Handy–Bessis bounds for the potential −0.1r − r² + r³ (two dimensions, ℓ = 3)

A particle in two dimensions has H = p² + V(r), with V = −0.1r − r² + r³ and ħ = 2m = 1. Its angular momentum is ℓ = 3. Bound the lowest level of this sector, E₀.

Bounds, including derived ones, are rounded outwards (lower ones down, upper ones up). Widths and widening factors come from the printed numbers.

The reduced radial function u obeys −u″ + Uu = Eu, with U = 8.75r⁻² − 0.1r − r² + r³, and vanishes at the origin like r^(7/2). The lowest state has no node, so μₜ = ∫rᵗ Gu dr, with G = r^(7/2), are the moments of a positive measure. For a test function Gh, (H − E)Gh = GR with
  R = −h″ − 7r⁻¹h′ + (r³ − r² − 0.1r − E)h.
At E = E₀, ∫GRu dr = 0. Taking h = rᵗ gives
  μₜ₊₃ − μₜ₊₂ − 0.1μₜ₊₁ − Eμₜ − t(t + 6)μₜ₋₂ = 0
With μ₀ = 1, in terms of E, μ₁, μ₋₁ and μ₂,
  μ₃ = E + 0.1μ₁ + μ₂
  μ₄ = E + 0.1μ₁ + Eμ₁ + 7μ₋₁ + 1.1μ₂
  μ₅ = 16 + 1.1E + 0.11μ₁ + Eμ₁ + 7μ₋₁ + 1.2μ₂ + Eμ₂
  μ₆ = 16 + 1.2E + E² + 27.12μ₁ + 1.2Eμ₁ + 7.7μ₋₁ + 1.31μ₂ + 2Eμ₂

Their Hankel matrix must be positive, also when weighted by r⁻¹. For instance,
  μ₁μ₃ − μ₂² = Eμ₁ + 0.1μ₁² + μ₁μ₂ − μ₂² ≥ 0
  μ₂μ₄ − μ₃² = −E² − 0.2Eμ₁ − Eμ₂ − 0.01μ₁² − 0.1μ₁μ₂ + Eμ₁μ₂ + 0.1μ₂² + 7μ₂μ₋₁ ≥ 0
Where that fails, some h has R > 0, which the integral above forbids at E₀. At E = 6,
  h = r³ + 2000r² − 11000r + 15700
  h′ = 3r² + 4000r − 11000
  h″ = 6r + 4000
  R = r⁶ + 1999r⁵ − 13000.1r⁴ + 26494r³ − 26600r² + 64403r − 126200 + 77000r⁻¹
R is positive for r > 0, with minimum 72 at r ≈ 2.75. As h > 0 too, the local energy E + R/h exceeds E, and E₀ > 6 (Barta).
At E = 7.93,
  h = r⁷ − 10r⁶ + 5r⁵ + 308r⁴ − 1560r³ + 3090r² − 2221r − 86.6
  h′ = 7r⁶ − 60r⁵ + 25r⁴ + 1232r³ − 4680r² + 6180r − 2221
  h″ = 42r⁵ − 300r⁴ + 100r³ + 3696r² − 9360r + 6180
  R = r¹⁰ − 11r⁹ + 14.9r⁸ + 296.07r⁷ − 1789.2r⁶ + 4488.55r⁵ − 6877.44r⁴ + 13921.2r³ − 36515r² + 59741.19r − 48753.262 + 15547r⁻¹
R is positive for r > 0, with minimum 1.2 at r ≈ 2.78. Here h changes sign at r ≈ 2.97. Kept only where h < 0, so that hR < 0, the test function is a trial state of energy below E, so E₀ < 7.93.
The table has the best bounds found as more moments are used, each with an exactly checked h. Diagonalization guides the search for E. The interval's width is relative to the first excitation energy in this sector, E₁ − E₀ ≈ 6.22.

moments up to | matrix size | E₀ | width | seconds
r⁴ | 3 | none | — | 0.1
r⁶ | 4 | ≥ 6.0 | — | 0.03
r⁸ | 5 | [7.49, 11.4] | 0.63 | 0.05
r¹⁰ | 6 | [7.51, 7.90] | 0.063 | 0.06
r¹² | 7 | [7.775, 7.842] | 0.011 | 0.05
r¹⁴ | 8 | [7.790, 7.803] | 0.0021 | 0.05
r¹⁶ | 9 | [7.7938, 7.7966] | 4.5×10⁻⁴ | 0.07
r²⁰ | 11 | [7.79585, 7.795966] | 1.9×10⁻⁵ | 0.1
r²⁴ | 13 | [7.7959395, 7.7959422] | 4.3×10⁻⁷ | 0.2
r²⁸ | 15 | [7.79594116, 7.79594126] | 1.6×10⁻⁸ | 0.3

With moments up to r¹⁰: leaving out the matrix weighted by r⁻¹ widens the interval to [7.51, 7.95], by a factor of 1.13. Any positive factor may multiply both the measure and the test function, which changes the recursion. With moments up to r¹⁰, and factors scaled to the diagonalized state's size:

factor | E₀ | width
exp(−r) | [7.74, 7.96] | 0.035
exp(−2r) | [7.71, 7.86] | 0.024
exp(−6r) | [7.62, 8.14] | 0.084
exp(−0.3r²) | [7.787, 7.832] | 0.0072
exp(−0.7r²) | [7.7950, 7.7986] | 5.8×10⁻⁴
exp(−2r²) | [−538.1, 9.2] | 88

With the factor exp(−0.7r²),
  R = −h″ + (2.8r − 7r⁻¹)h′ + (r³ − 2.96r² − 0.1r + 11.2 − E)h
  μₜ₊₃ − 2.96μₜ₊₂ − 0.1μₜ₊₁ + [2.8(t + 4) − E]μₜ − t(t + 6)μₜ₋₂ = 0
At E = 7.77,
  h = r⁵ − 7.6r⁴ + 13r³ + 5r² − 6r + 64
  h′ = 5r⁴ − 30.4r³ + 39r² + 10r − 6
  h″ = 20r³ − 91.2r² + 78r + 10
  R = r⁸ − 10.56r⁷ + 35.396r⁶ − 15.29r⁵ − 133.288r⁴ + 180.05r³ + 160.31r² − 394.78r + 139.52 + 42r⁻¹
R is positive for r > 0, with minimum 0.27 at r ≈ 2.07. Also h > 0, so E₀ > 7.77.
At E = 7.9,
  h = r³ − 3r² − r − 6.4
  h′ = 3r² − 6r − 1
  h″ = 6r − 6
  R = r⁶ − 5.96r⁵ + 7.78r⁴ + 8.56r³ − 7.656r² − 32.46r + 26.88 + 7r⁻¹
R is positive for r > 0, with minimum 0.017 at r ≈ 1.54. Here h changes sign at r ≈ 3.73, so E₀ < 7.9.

moments up to | E₀ with this factor | width | seconds
r⁴ | none | — | 0.2
r⁶ | [7.40, 7.88] | 0.077 | 0.03
r⁸ | [7.778, 7.821] | 0.0069 | 0.04
r¹⁰ | [7.7950, 7.7986] | 5.8×10⁻⁴ | 0.05
r¹² | [7.79564, 7.79600] | 5.8×10⁻⁵ | 0.06
r¹⁴ | [7.7959383, 7.795972] | 5.4×10⁻⁶ | 0.08
r¹⁶ | [7.7959386, 7.79594146] | 4.6×10⁻⁷ | 0.09
r²⁰ | [7.79594117, 7.79594120] | 4.8×10⁻⁹ | 0.1

Let E* be the lowest level for ℓ = 4. With test functions r^(9/2) exp(−0.7r²) h,
  R = −h″ + (2.8r − 9r⁻¹)h′ + (r³ − 2.96r² − 0.1r + 14 − E)h
  μₜ₊₃ − 2.96μₜ₊₂ − 0.1μₜ₊₁ + [2.8(t + 5) − E]μₜ − t(t + 8)μₜ₋₂ = 0
  μ₃ = −14 + E + 0.1μ₁ + 2.96μ₂
  μ₄ = (−51800 + 3700E − 20630μ₁ + 1250Eμ₁ + 11250μ₋₁ + 11077μ₂)/1250
  μ₅ = (−6503900 + 553850E − 3052615μ₁ + 185000Eμ₁ + 1665000μ₋₁ + 432896μ₂ + 62500Eμ₂)/62500
At E = 10.436,
  h = r⁵ − 7.3r⁴ + 12r³ + 4r² − 6.8r + 66
  h′ = 5r⁴ − 29.2r³ + 36r² + 8r − 6.8
  h″ = 20r³ − 87.6r² + 72r + 8
  R = r⁸ − 10.26r⁷ + 33.508r⁶ − 13.226r⁵ − 127.6172r⁴ + 164.296r³ + 192.376r² − 445.8752r + 155.224 + 61.2r⁻¹
R is positive for r > 0, with minimum 0.034 at r ≈ 2.07. Also h > 0, so E* > 10.436.
At E = 10.51,
  h = r³ − 2.8r² − 0.7r − 8
  h′ = 3r² − 5.6r − 0.7
  h″ = 6r − 5.6
  R = r⁶ − 5.76r⁵ + 7.488r⁴ + 6.242r³ − 1.702r² − 36.603r + 28.08 + 6.3r⁻¹
R is positive for r > 0, with minimum 0.11 at r ≈ 1.58. Here h changes sign at r ≈ 3.61, so E* < 10.51.
Moments up to r²⁰ put E* in [10.44824829, 10.44824832], and E* − E₀ in [2.65230709, 2.65230715].